Anticommutation bounds for the Γ model on a 2×6 grid

With Pauli matrices X, Y, Z on 12 sites, H is the sum of
YᵢZⱼ + ZᵢYⱼ on i–j = 1–7, 2–8, 3–9, 4–5, 10–11
XᵢZⱼ + ZᵢXⱼ on i–j = 2–3, 4–10, 5–11, 6–12, 8–9
XᵢYⱼ + YᵢXⱼ on i–j = 1–2, 3–4, 5–6, 7–8, 9–10, 11–12
Bound its lowest eigenvalue E₀.

Bounds, including those on the stars' eigenvalues, are rounded outwards (lower ones down, upper ones up). Percentages come from the printed bounds.

The 32 terms alone give E₀ ≥ −32×1 = −32. If strings P anticommute in pairs, (Σ cP)² = Σ c². Split H into such groups, and add up their minima:
  Y₁Z₇ + Y₇X₈ ≥ −√2
  Z₁Y₇ + Y₁X₂ ≥ −√2
  Y₂Z₈ + X₈Z₉ + X₇Y₈ ≥ −√3
  Z₂Y₈ + X₂Z₃ + X₁Y₂ ≥ −√3
  Y₃Z₉ + Z₈X₉ + Y₉X₁₀ ≥ −√3
  Z₃Y₉ + Z₂X₃ + Y₃X₄ ≥ −√3
  Y₄Z₅ + X₅Z₁₁ + Y₅X₆ ≥ −√3
  Z₄Y₅ + X₄Z₁₀ + X₃Y₄ ≥ −√3
  Y₁₀Z₁₁ + Z₅X₁₁ + Y₁₁X₁₂ ≥ −√3
  Z₁₀Y₁₁ + Z₄X₁₀ + X₉Y₁₀ ≥ −√3
  X₆Z₁₂ + X₁₁Y₁₂ ≥ −√2
  Z₆X₁₂ + X₅Y₆ ≥ −√2
So E₀ ≥ −4×√2 − 8×√3 ≥ −19.514.

Or split H into stars, each with half of each of one site's bonds. Their lowest eigenvalues are at least −1.367 for {1,6,7,12} and −1.708 for {2,3,4,5,8,9,10,11}, so E₀ ≥ −19.132.

From above, take a stabilizer state with Y₁Z₇ = Z₁Y₇ = X₂Z₃ = Z₂X₃ = X₄Z₁₀ = Z₄X₁₀ = X₅Z₁₁ = Z₅X₁₁ = X₆Z₁₂ = Z₆X₁₂ = X₈Z₉ = Z₈X₉ = −1. The other 20 terms average 0, as each anticommutes with one of these (Y₂Z₈ with X₂Z₃, Z₂Y₈ with X₂Z₃, Y₃Z₉ with X₂Z₃, Z₃Y₉ with Z₂X₃, Y₄Z₅ with X₄Z₁₀, Z₄Y₅ with X₄Z₁₀, Y₁₀Z₁₁ with X₄Z₁₀, Z₁₀Y₁₁ with Z₄X₁₀, …). So E₀ ≤ −12×1 = −12.

A Lanczos vector on 4096 states certifies E₀ ≤ −16.23949. Relative to that upper bound, the groups are 20% off, the stars 18% and the stabilizer state 26%. A moment bound minimizes ⟨H⟩ requiring only ⟨O†O⟩ ≥ 0, for O in the span of 1 and:
  the 36 single Paulis (306 moments after symmetry): no gain over −32
  the 32 terms, knowing only which anticommute (Lovász): E₀ ≥ −19.466, 20% off
  the terms, with their true products (230 moments): E₀ ≥ −19.466, 20% off
  + all strings on a site or bond (3897 moments, 16 s): E₀ ≥ −17.087, 5.2% off

Uncertified means of each type of term:
term | Lovász | last relaxation | a ground state
YZ | −0.603 | −0.547 | −0.539
ZY | −0.603 | −0.548 | −0.546
XZ | −0.603 | −0.548 | −0.546
ZX | −0.603 | −0.547 | −0.539
XY | −0.617 | −0.493 | −0.439
YX | −0.617 | −0.530 | −0.461